Stability against breakup of a biexciton with hole masses 10 and 1 and electron masses 10 and 1 in a plane

Four point charges move in a continuous plane, with H = Σ pᵢ²/2mᵢ + Σᵢ<ⱼ qᵢqⱼ/rᵢⱼ and ħ = 1. Particles 1 to 4 have charges +1, −1, +1, −1 and masses 10, 10, 1, 1. E is the bottom of the spectrum, at zero total momentum. Labels such as 12 name groups of particles. Is there a bound state, and by how much?

All bounds are rounded outwards (lower ones down, upper ones up). Percentages come from the printed numbers and, except the first trial function's, are rounded down.

By the HVZ theorem the continuum starts at the lowest breakup into two fragments. A trial energy proves binding only against lower bounds on those. A fragment with no attraction counts as 0, and a pair with attraction −g/r and ν = 1/mᵢ + 1/mⱼ has −2g²/ν. Triples are bounded below by a verified local energy (Barta) or by their pairs. Upper bounds come from Gaussians or from their own breakups. Rounded outwards:
12: g = 1, ν = 0.2, energy −10
14, 23: g = 1, ν = 1.1, energy [−1.818182, −1.818181]
34: g = 1, ν = 2, energy −1
123, 124: [−10.014000, −10.000000], not shown to be below its pair 12
134, 234: [−1.832960, −1.825532], at least 0.40% below its pair 14

The breakups, up to symmetry, are:
fragments | their charges | energy
12 + 34 | 0, 0 | −11
123 + 4 | +1, −1 | [−10.014000, −10.000000]
14 + 23 | 0, 0 | [−3.636364, −3.636362]
134 + 2 | +1, −1 | [−1.832960, −1.825532]
13 + 24 | +2, −2 | 0
The lowest is 12 + 34.

A first trial function is exp(−Σ aᵢⱼrᵢⱼ²), with a₁₂ = 39, a₁₄ = a₂₃ = 0.0087, a₃₄ = 0.39 and the rest zero. Its kinetic energy is Σaν ≈ (39 × 0.2 + 2 × 0.0087 × 1.1 + 0.39 × 2) ≈ 8.60. Each ⟨1/r⟩ is √(2π/Ω), where Ω is the pair's resistance in a network of conductances aᵢⱼ: Ω₁₂ = 0.02564, Ω₁₃ = Ω₂₄ = 58.11, Ω₁₄ = Ω₂₃ = 58.11, Ω₃₄ = 2.536. The potential energy is −15.65 + 2 × 0.3288 − 2 × 0.3288 − 1.574 ≈ −17.22. The total, about −8.62, is 22% short of −11.000000.

Sums of such Gaussians, symmetrized and with every aᵢⱼ locally optimized as a random search adds terms, under a growing cap on their widths, give in ball arithmetic the upper bounds U. Margins are relative, and rounded down.
Gaussians | U | margin below −11.000000 | seconds
1 | −8.6324 | −21.6% | 0.09
3 | −10.6458 | −3.22% | 0.5
8 | −10.9530 | −0.428% | 1.1
20 | −10.996585 | −0.0311% | 2.4
60 | −10.999723 | −0.00252% | 4.4
200 | −10.999908 | −8.37×10⁻⁴% | 14

The best U stays 9.2×10⁻⁵ above the fragments' upper bound, with ⟨r₁₃⟩ = 47 in the last trial state. So no binding is found, though these bounds don't exclude it. A separate splitting of H into triples gives E ≥ −11.088, so the binding energy is at most 0.0880.